Temple's bound with a proved gap for a 10-site piece of the triangular lattice in the Hubbard model

The sites, with one orbital each, lie on a triangular grid:

   1           2
 3   4   5   6   7
       8   9      10

The 14 nearest-neighbour bonds are 3–4–5–6–7, 8–9, 1–3, 1–4, 2–6, 2–7, 4–8, 5–8, 5–9, 6–9 and 7–10. The Hamiltonian is H = −t Σ hᵢⱼ + U Σ nᵢ↑nᵢ↓, where hᵢⱼ = Σσ (c†ᵢσ cⱼσ + h.c.) hops along a bond. Here t = 1 and U = 3, so energies are in units of t.

With six electrons and total spin 0, this finite lattice model has 4,950 multiplets, with energies E₀ ≤ E₁ ≤ …. We bound E₀ from both sides, using only products of the Hamiltonian with vectors.

Bounds are rounded outwards: lower ones (including Temple's ρ) down, and upper ones (the mean energies) up. Differences and percentages come from the printed numbers.

Temple's inequality says that a state with mean energy m and variance σ² gives E₀ ≥ m − σ²/(ρ − m), provided that m < ρ ≤ E₁. It follows from ⟨(H − E₀)(H − ρ)⟩ ≥ 0. A Ritz value for E₁ is an upper bound, so it can't serve as ρ. But the repulsion is positive, so no level Eⱼ falls as U grows, and at U = 0 all are known. The one-electron levels are −3.2144, −2.1964, −1.4801, −0.3147, 0.3320, 0.7622, 1, 1.3852, 1.8336 and 1.8925. Listing their occupations from the lowest up, the free singlets begin:

level | occupations | energy
E₀ | 222 | −13.7818
E₁ | 2211 | −12.6164
E₂ | 22101 | −11.9697
E₃ | 2121 | −11.9001
E₄ | 221001 | −11.5395
E₅ | 2202 | −11.4510
E₆ | 2210001 | −11.3017
E₇ | 21201 | −11.2534
E₈ | 22100001 | −10.9165

The free E₁ gives ρ = −12.617, but at U = 3 the best trial state has m = −11.6599715, which is above it. So start from E₈ ≥ −10.917 and raise U in steps, with the start and the steps planned from the numerical low spectrum up to the final U. Eⱼ ≥ x means that at most j levels lie below x, so finding i of them in a window under x leaves at most j − i below the window, there and at all larger U. Residuals verify each value to 10⁻⁴ (0.1 s in all, without the planning).

U | known | eigenvalues found below that | conclusion
0.3 | E₈ ≥ −10.917 | −10.9627, −10.9660, −11.1416, −11.2435 | E₄ ≥ −11.244
0.75 | E₄ ≥ −11.244 | −11.2523, −11.2985 | E₂ ≥ −11.299
1.75 | E₂ ≥ −11.299 | −11.3208 | E₁ ≥ −11.321

So ρ = −11.321 is valid at U = 3, whereas such a chain from E₅ or E₆ is estimated to end near −11.57 or −11.51. The trial states are Lanczos vectors grown from the free ground singlet, which has Σ⟨nᵢ↑nᵢ↓⟩ = 2×0.1123 + 0.0701 + 0.1294 + 0.1002 + 0.1009 + 0.1567 + 0.0712 + 0.0859 + 0.0133 = 0.9523, and so m ≈ −13.7818 + 3×0.9523. The tridiagonal matrix begins with −10.93, −3.32, 1.70, 0.83, 4.37 on its diagonal and 2.31, 3.25, 5.31, 7.06 beside it. Lehmann's bound is Temple's for the vector of the same Krylov space that makes it highest. Widths are shares of the 0.736 that m gains in all.

Lanczos steps | m ≥ E₀ | σ² | ρ − m | Temple | width | Lehmann | width
0 | −10.924 | 5.33 | −0.397 | no bound | – | no bound | –
1 | −11.570 | 0.768 | 0.249 | −14.7 | 425% | −14.38 | 382%
2 | −11.633 | 0.144 | 0.312 | −12.10 | 63% | −12.02 | 53%
3 | −11.647 | 0.0687 | 0.326 | −11.86 | 29% | −11.78 | 18%
4 | −11.653 | 0.0284 | 0.332 | −11.739 | 12% | −11.704 | 6.9%
6 | −11.6582 | 0.00647 | 0.3372 | −11.678 | 2.7% | −11.6682 | 1.4%
8 | −11.65947 | 0.00233 | 0.33847 | −11.6664 | 0.94% | −11.6624 | 0.40%
10 | −11.65986 | 0.000509 | 0.33886 | −11.6614 | 0.21% | −11.66057 | 0.096%
12 | −11.659952 | 0.0001214 | 0.338952 | −11.66032 | 0.050% | −11.66013 | 0.024%
15 | −11.6599715 | 0.0000090 | 0.3389715 | −11.659999 | 0.0037% | −11.659986 | 0.0020%

Taking E₀ ≈ −11.6599715, after two steps the upper bound is off by 0.027 and Temple's by 0.44. The inequality allows the admixed states to sit at ρ, 0.339 above E₀, while their typical excitation energy σ²/(m − E₀) is 0.144/0.027 ≈ 5.3. The numerical E₁ ≈ −10.675 in place of ρ would narrow Temple's last bracket by a factor of 2.91. Temple's last bound is −11.659999, and Lehmann's best gives −11.659986 ≤ E₀ ≤ −11.6599715. This singlet is nondegenerate, with the next at least 0.3389715 higher.